Zero-point energy of FMgBr with the exact kinetic energy

In FMgBr, let ρ₁ and ρ₂ be the vectors from the central Mg to F and Br, in units of 1.75 and 2.326 Å, and θ the angle between them. Put uᵢ = 1/|ρᵢ|, zᵢ = 1 − uᵢ and d = cos θ + 1. With the commonest isotopes and the centre of mass removed, in cm⁻¹,

H = −0.2897∇₁² − 0.03948∇₂² − (0.4791∇₁ + 0.3604∇₂)² + V₁ + V₂ + (0.2897u₁² + 0.03948u₂²)(24100d + 16900d²) + W,
V₁ = 261000z₁² − 237000z₁³ + 3000000z₁⁶,
V₂ = 237000z₂² − 319000z₂³ + 10000000z₂⁶,
W = 12000z₁z₂.

The potential was fitted to B3LYP/def2-TZVPP gradients near equilibrium, except for the sixth powers, which were added to keep each Vᵢ above most of its quadratic term. The rounded numbers define H. Bound the lowest of its levels E₀ ≤ E₁ ≤ … with zero angular momentum. All claims are about this model, not about experiment.

Bounds, including any figure marked "at least", are rounded outwards (lower ones down, upper ones up), and the coefficients of inequalities in the safe direction. Gaps and percentages come from the printed bounds.

Three steps lead to a solvable operator below H. The term with the sum of gradients is the central Mg atom's kinetic energy, which is nonnegative and is dropped. By Sturm's theorem V₁ ≥ 212000z₁² and V₂ ≥ 189000z₂². And completing squares, 12000z₁z₂ ≥ −3750z₁² − 9600z₂².

At zero angular momentum ψ depends only on the lengths ρᵢ and on c = cos θ, and on ρ₁ρ₂ψ each −∇ᵢ² acts as −∂²/∂ρᵢ² + uᵢ²L², with L² = −∂_c(1 − c²)∂_c. What is left therefore separates, since both bonds see the same angular operator L² + 24100d + 16900d². Its lowest levels λ are at least 219.74, 661.96 and 1107.21, as found in Legendre polynomials with the potential among high degrees replaced by its minimum.

Each bond is then a Kratzer problem k(−∂²/∂ρ² + λu²) + Dz², with levels D(1 − g/n²) for g = D/k and n = v + ½ + √(g + λ + ¼), v = 0, 1, …. For Mg–F, k = 0.2897 and D = 212000 − 3750 = 208250, so g ≈ 718847 and the lowest has n − √g ≈ 0.629724 and an energy of at least 309. For Mg–Br, k = 0.03948 and D = 189000 − 9600 = 179400, so g ≈ 4544070 and the lowest has n − √g ≈ 0.551599 and an energy of at least 92.8. Adding the two bonds' energies at the same λ, for quanta (v₁, v₂, angular), gives E₀ ≥ 401.8 from (0, 0, 0), E₁ ≥ 546.98 from (0, 0, 1), E₂ ≥ 569.87 from (0, 1, 0) and E₃ ≥ 692.98 from (0, 0, 2) (200 ms).

That bound on E₀ is 267 under the best upper bound below, or 40% of E₀. In the best trial state below (uncertified), the central atom's kinetic energy accounts for 170 of it, the lowered stretching curves for 52 and the cross terms for 4; the other 41 is gained by relaxing the state.

Temple's inequality needs a bound on E₁ above E₀ ≈ 668.7, and 546.98 is below it. Call the separable operator H₀. The levels of H₀ + t(H − H₀) rise with t, so a lower bound at one t holds at all larger t, and for H. If at some t a level's Ritz value is under the known bound on the next, Lehmann's method bounds that level and all lower ones from below. Starting from the separable state (0, 0, 3), with 520 functions (26 s):

t | known | Ritz value of the level beneath, at this t | new bounds
0.1 | E₆ ≥ 839.78 | 824.7 | E₅ ≥ 824.7
0.12 | E₅ ≥ 824.7 | 804.1 | E₄ ≥ 804.1
0.16 | E₄ ≥ 804.1 | 791.5 | E₃ ≥ 791.4
0.42 | E₃ ≥ 791.4 | 779.7 | E₂ ≥ 779.6
0.52 | E₂ ≥ 779.6 | 764.4 | E₁ ≥ 764.4

Now take ρ₁^710 exp(−709ρ₁) ρ₂^1184.1 exp(−1183ρ₂) (1 − cos θ)^124 times a polynomial in ρ₁, ρ₂ and cos θ. All integrals are rational multiples of its norm (3.2 s). The Ritz energy ε is an upper bound, and with E₁ ≥ 764.4 and the variance σ², Temple's lower bound is ε − σ²/(764.4 − ε), provided that the denominator is positive.

degree | functions | ε | σ² | Temple's bound | gap/E₀
0 | 1 | 695.3 | 26890 | 306.1 | 58%
2 | 10 | 670.3 | 2716 | 641.4 | 4.3%
4 | 35 | 668.8 | 226.3 | 666.4 | 0.36%
6 | 84 | 668.71 | 17.96 | 668.51 | 0.030%
8 | 165 | 668.700 | 1.450 | 668.684 | 0.0024%
10 | 286 | 668.6996 | 0.1169 | 668.6983 | 0.00019%

So 668.6983 ≤ E₀ ≤ 668.6996 for FMgBr. The harmonic frequencies of this H are 773.46, 310.01, 128.08 and 128.08, and half their sum, 669.815, is too high by at least 1.1. The best state has ⟨z₁⟩ = 0.00266, ⟨z₂⟩ = 0.00162 and ⟨d⟩ = 0.0080, uncertified.

Gaps and ratios use the printed bounds unless stated. Intermediate decimals and uncertified values are each rounded from full precision, but the half sum and the gain from relaxing use the printed ones. The final lower bound is the row of degree 10.